Quantum Max Cut on a graph with 6 vertices and 11 edges, with weights

On 6 qubits, hᵢⱼ = (1 − SWAPᵢⱼ)/2 projects on a singlet. Bound the top eigenvalue λ of Σ w hᵢⱼ over the 11 edges:
w = 3 on 2–3, 2–4, 2–5, 3–4, 4–5
w = 1 on 1–2, 1–4, 2–6, 3–6, 4–6, 5–6

Bounds are rounded outwards (lower ones down, upper ones up). Percentages come from the printed bounds, and the share of λ that the matching achieves is rounded down.

Any state's score bounds λ from below. A maximum cut, {1,3,5,6} | {2,4}, misses 2–4, 3–6, 5–6, and scores 16/2 as a product state. Singlets on the matching 2–5, 3–4 leave 1/4 on the other edges, and score 6 + 15/4 = 9.75.

From above, a star of d edges has Σh ≤ (d+1)/2, so the positive parts of 2⟨h⟩ − 1 form a fractional matching. Its dual, yᵢ + yⱼ ≥ w with y = 2 on {2,4} and 1 on {3,5} (0 elsewhere), gives λ ≤ (21 + 6)/2 = 13.5.

Squares of Hermitian operators are nonnegative, and expand by h² = h and {hᵢⱼ, hᵢₖ} = (hᵢⱼ + hᵢₖ − hⱼₖ)/2. Images are under the 4 symmetries generated by (3 5) and (2 4).
  (5 − (h₁₂ + h₂₆) − 3(h₂₃ + h₂₄ + h₂₅))² = 25 − 4(h₁₂ + h₂₆) − 9(h₂₃ + h₂₄ + h₂₅) − 1.5(h₁₃ + h₁₄ + h₁₅ + h₃₆ + h₄₆ + h₅₆) − 0.5h₁₆ − 4.5(h₃₄ + h₃₅ + h₄₅), weight 11, 2 images
  (7 − 2h₁₂ − 4(h₂₃ + h₂₄ + h₂₅) − h₂₆)² = 49 − 11h₁₂ − 18(h₂₃ + h₂₄ + h₂₅) − 6h₂₆ − 4(h₁₃ + h₁₄ + h₁₅) − h₁₆ − 8(h₃₄ + h₃₅ + h₄₅) − 2(h₃₆ + h₄₆ + h₅₆), weight 15, 2 images
  (5 − 3(h₂₃ + h₃₄) − 2h₃₆)² = 25 − 13.5(h₂₃ + h₃₄) − 10h₃₆ − 4.5h₂₄ − 3(h₂₆ + h₄₆), weight 3, 2 images
  (10 − 6(h₂₃ + h₃₄) − 3h₃₆)² = 100 − 57(h₂₃ + h₃₄) − 33h₃₆ − 18h₂₄ − 9(h₂₆ + h₄₆), weight 5, 2 images
The weighted sum is ≥ 0, with constant 2×11×25 + 2×15×49 + 2×3×25 + 2×5×100 = 3170. Dropping non-edges, each coefficient of −h should reach 288w:
  1–2, 1–4: 11×4 + 11×1.5 + 15×11 + 15×4 = 285.5, short by 2.5 each
  2–3, 2–5, 3–4, 4–5: 11×9 + 11×4.5 + 15×18 + 15×8 + 3×13.5 + 5×57 = 864
  2–4: 2×11×9 + 2×15×18 + 2×3×4.5 + 2×5×18 = 945
  2–6, 4–6: 11×4 + 11×1.5 + 15×6 + 15×2 + 2×3×3 + 2×5×9 = 288.5
  3–6, 5–6: 2×11×1.5 + 2×15×2 + 3×10 + 5×33 = 288
Since h ≤ 1, λ ≤ (3170 + 5)/288 < 11.0244.

Diagonalization certifies 10.78077 ≤ λ ≤ 10.78078. Measured from the lower end, the stars are 25% off and these squares 2.3%. At level k of a hierarchy, a semidefinite program finds the best sum of squares of degree-k polynomials in Paulis or swaps:
  Pauli level 1 (8 moments): λ ≤ 13.6251, 26% off
  swap level 1 (25 moments): λ ≤ 10.7996, 0.17% off
  Pauli level 2 (25 moments): λ ≤ 10.78078, <0.001% off
  swap level 2 (31 moments): λ ≤ 10.78078, <0.001% off

Uncertified ⟨h⟩ at swap level 1 (in brackets, the top eigenstate), for one edge of each symmetry class: 0.50 (0.53) on 1–2, 0.72 (0.72) on 2–3, 0.002 (0.00) on 2–4, 0.10 (0.04) on 2–6, 0.48 (0.53) on 3–6. The relaxation puts 4.042 on the 10 pairs within {2…6}, where a total spin ≥ 1/2 allows (5 − 1)(5 + 3)/8 = 4. That constraint alone gives 10.7867, closing 69% of the gap.

Total spin 3 scores 0. For each lower total spin S, the top eigenvalue, and its bound from swap level 1 with ⟨hS²⟩ = S(S+1)⟨h⟩ imposed:
  S = 2, irrep [5,1], dimension 6 − 1 = 5: 7; bound 7.001
  S = 1, irrep [4,2], dimension 15 − 6 = 9: x/2 ≈ 10.671, where x⁴ − 60x³ + 1299x² − 11908x + 38260 = 0; bound 10.672
  S = 0, irrep [3,3], dimension 20 − 15 = 5: x/2 ≈ 10.781, where x² − 39x + 376 = 0; bound 10.781
Only S = 0 has a bound reaching λ.

By the printed squares alone, the matching achieves 9.75/11.0244 ≥ 88.4% of λ.